Effective mass along ∇y from the ground state's density, in a rectangular lattice with plane group p2mm

In the infinite continuum, H = −∇² + (∇²√ρ)/√ρ has ground state √ρ, where

ρ = 1 − 0.5 C₁ − 0.5 C₂ + 0.5 C₃
C₁ = cos y
C₂ = cos x cos y
C₃ = cos 2y

The coordinates are the phases of the reciprocal basis vectors, in which ∇² = ∂x² + 0.5∂y². For small k along ∇y the lowest band is φ|k|². Bound φ = m/m*, which is also a mean-field condensate's superfluid fraction at this density.

Bounds are rounded outwards (lower ones down, upper ones up). Percentages come from the printed numbers.

For periodic u, the state √ρ exp(iκ(y + u)) has energy κ²J, where J = ⟨ρ|∇(y + u)|²⟩ is a mean over the cell. The best u is exact to order κ², so φ = min J/0.5. Subdivision and a term-by-term estimate prove 0.24 ≤ ρ ≤ 2.5, so φ ≥ 0.24. By Cauchy–Schwarz, any conserved current also gives a lower bound. A uniform one gives φ ≥ 1/⟨1/ρ⟩ ≥ 0.72, and straight streamlines (Leggett) the mean of each line's harmonic mean, φ ≥ 0.74. At fixed y, ρ averages to 1 − 0.5 cos y + 0.5 cos 2y, so the best u(y) gives the harmonic mean of that, φ ≤ 0.80.

Any u has a residual r = ∇·ρ∇(y + u), and correcting it would lower J by exactly ⟨r (−∇·ρ∇)⁻¹ r⟩. Replacing ρ there by its extremes puts the minimum between J − R/0.24 and J − R/2.5, where R = ⟨r (−∇²)⁻¹ r⟩. These eight waves are needed, with −∇²f = tf:

wave | t | mean square
f₁ = sin y | 0.5 | 1/2
f₂ = cos x sin y | 1.5 | 1/4
f₃ = sin 2y | 2 | 1/2
f₄ = cos x sin 2y | 3 | 1/4
f₅ = sin 3y | 4.5 | 1/2
f₆ = cos x sin 3y | 5.5 | 1/4
f₇ = cos 2x sin 2y | 6 | 1/4
f₈ = sin 4y | 8 | 1/2

∇y·∇C₁ = −0.5 f₁, ∇y·∇C₂ = −0.5 f₂ and ∇y·∇C₃ = −f₃. So u = 0 has r = 0.25 f₁ + 0.25 f₂ − 0.5 f₃ and R = 0.25²×(1/2)/0.5 + 0.25²×(1/4)/1.5 + 0.5²×(1/2)/2 ≈ 0.1354, giving −0.13 ≤ φ ≤ 0.90, which gains nothing from below. Next vary u in f₁, f₂ and f₃.

−∇·(C₁∇f₁) = (1/2) f₃
−∇·(C₂∇f₁) = (1/2) f₄
−∇·(C₃∇f₁) = (1/4) f₁ + (3/4) f₅
−∇·(C₁∇f₂) = f₄
−∇·(C₂∇f₂) = (1/4) f₃ + (3/4) f₇
−∇·(C₃∇f₂) = −(1/4) f₂ + (5/4) f₆
−∇·(C₁∇f₃) = (1/2) f₁ + (3/2) f₅
−∇·(C₂∇f₃) = (1/2) f₂ + (3/2) f₆
−∇·(C₃∇f₃) = 2 f₈

With coefficients c₁, c₂ and c₃, J = 0.5 − 0.25 c₁ − 0.125 c₂ + 0.5 c₃ + 0.3125 c₁² − 0.25 c₁c₃ + 0.34375 c₂² − 0.125 c₂c₃ + c₃². Near its minimum, u = 0.32 f₁ + 0.15 f₂ − 0.2 f₃ has J ≈ 0.401 and
r = −0.00625 f₂ − 0.00125 f₃ + 0.155 f₄ − 0.27 f₅ − 0.24375 f₆ + 0.05625 f₇ + 0.2 f₈.
Then R ≈ 0.01544 (its largest parts being 52% from f₅, 17% from f₆ and 16% from f₈), so 0.67 ≤ φ ≤ 0.79. The best u has the symmetry of ∇y·∇ρ, and all such waves up to a cutoff give:

symmetrized waves in u | J/0.5 ≤ | φ ≥ | φ ≤ | width/(1 − φ) | time
3 with t ≤ 2 | 0.81 | 0.67 | 0.79 | 52% | 0.8 ms
7 with t ≤ 5.5 | 0.777 | 0.753 | 0.775 | 9.5% | 0.6 ms
17 with t ≤ 13.5 | 0.7705 | 0.7674 | 0.7702 | 1.2% | 1 ms
38 with t ≤ 33 | 0.769620 | 0.769547 | 0.769613 | 0.029% | 0.9 ms
84 with t ≤ 73.5 | 0.7695985 | 0.7695967 | 0.7695984 | 0.00074% | 1 ms

So 1.2993790 ≤ m*/m ≤ 1.2993819. Second order in ρ − 1 gives 1 − 0.1354/0.5, which is provably too low, by about 18% of 1 − φ. Along ∇x, φ lies in [0.952, 0.953], so that direction is lighter.

Changing the modulation gives:

ρ | second order | certified φ
1 − 0.25 C₁ − 0.25 C₂ + 0.25 C₃ | 0.932 | [0.940, 0.941]
1 + 0.25 C₁ + 0.25 C₂ − 0.25 C₃ | 0.932 | [0.908, 0.909]
1 − 0.5 C₂ + 0.5 C₃ | 0.854 | [0.847, 0.848]
1 − 0.5 C₁ + 0.5 C₃ | 0.750 | [0.792, 0.793]